Ranking 4 shapes of H₆⁵⁺

Shape I: Sites 1–6 are fixed at (0,0,1), (0,1,0), (0,1,2), (1,1,1), (2,1,0) and (2,2,1), in units of 2.8/√2.
Shape II: Sites 1–6 are fixed at (0,0,0), (1,1,0), (1,2,1), (2,0,0), (2,1,1) and (3,2,1), in units of 2.8/√2.
Shape III: Sites 1–6 are fixed at (0,2,0), (1,0,1), (1,1,0), (1,2,1), (2,1,1) and (3,2,1), in units of 2.8/√2.
Shape IV: Sites 1–6 are fixed at (0,0,0), (0,2,0), (1,0,1), (1,1,0), (1,2,1) and (2,1,1), in units of 2.8/√2.
Each site holds a proton. An electron in ℝ³ has H = −½Δ − Σ Zᵢ/rᵢ in atomic units, Zᵢ being the 6 charges and rᵢ its distances to them. How do I, II, III and IV rank by the ground energy E, and by E + U with the nuclear repulsion U?

Bounds are rounded outwards (lower ones down, upper ones up). Differences and the percentage come from the printed bounds.

First, each one's point group, its repulsion, and the upper bound from an atomic orbital exp(−Zᵢrᵢ) on the best site:
I (C₁): U = 8/2.8 + 2/√15.68 + 3/√23.52 + 2/5.6 is in [4.33795, 4.33796]. Site 4 feels the potential 5/2.8 ≈ 1.79, and gives E ≤ −2.26.
II (Ci): U = 7/2.8 + 2/√15.68 + 5/√23.52 + 1/√54.88 is in [4.17104, 4.17105]. Site 2 feels the potential 4/2.8 + 1/4.85 ≈ 1.63, and gives E ≤ −2.11.
III (C₁): U = 8/2.8 + 2/√15.68 + 3/√23.52 + 1/5.6 + 1/√39.2 is in [4.31909, 4.31910]. Site 3 feels the potential 4/2.8 + 1/4.85 ≈ 1.63, and gives E ≤ −2.11.
IV (Cs): U = 9/2.8 + 2/√15.68 + 4/√23.52 is in [4.54414, 4.54415]. Site 4 is as in I.

By Lieb's monotonicity theorem, E can't fall if none of the 15 distances shrinks. No matching of equal nuclei does that for any two of I, II, III and IV.

Write E = −k²/2. Relative to −½Δ + k²/2, each k/rᵢ has the eigenvalue 1/n on the nth shell of Sturmians (hydrogen orbitals with exponent k) about its site. Raising these to 1/(N+1) past shell N can only strengthen the attraction, and dropping them only weaken it, so finite matrices enclose E (Birman–Schwinger). The table has these enclosures, and how many of the 6 pairs they order.
N | I | II | III | IV | by E | by E+U | time
2 | [−3.59, −1.29] | [−3.59, −1.26] | [−3.59, −1.31] | [−3.59, −1.35] | 0 | 0 | 0.1 s
4 | [−2.44, −2.03] | [−2.42, −1.96] | [−2.45, −2.03] | [−2.49, −2.14] | 0 | 0 | 0.2 s
6 | [−2.356, −2.295] | [−2.310, −2.223] | [−2.355, −2.278] | [−2.417, −2.366] | 3 | 5 | 0.6 s
8 | [−2.342, −2.318] | [−2.293, −2.264] | [−2.340, −2.314] | [−2.405, −2.383] | 5 | 5 | 2.8 s

N = 8 leaves open I/III in E, and I/III in E + U. The ground state is invariant under its point group, and the same shells give a floor ρ under the second invariant level. So an invariant Gaussian trial function with variance σ² has Temple's E ≥ ⟨H⟩ − σ²/(ρ − ⟨H⟩).
I: 678 functions (37 s) give E ≤ ⟨H⟩ ≤ −2.332756 and σ² ≤ 3.94×10⁻⁵; with ρ = −2.03, E(I) ≥ −2.332756 − 3.94×10⁻⁵/0.302756 ≥ −2.33289.
III: 678 functions (29 s) give E ≤ ⟨H⟩ ≤ −2.330442 and σ² ≤ 5.17×10⁻⁵; with ρ = −2.03, E(III) ≥ −2.330442 − 5.17×10⁻⁵/0.300442 ≥ −2.33062.

With the best bounds above, the differences in E are I − IV in [0.050, 0.073], III − I in [0.00213, 0.00245] and II − III in [0.037, 0.067]. So IV < I < III < II. The widest enclosure is 32% of the least difference between IV and II, 0.09. The differences in E + U are III − II in [0.081, 0.111], I − III in [0.01640, 0.01674] and IV − I in [0.133, 0.157]. So II < III < I < IV.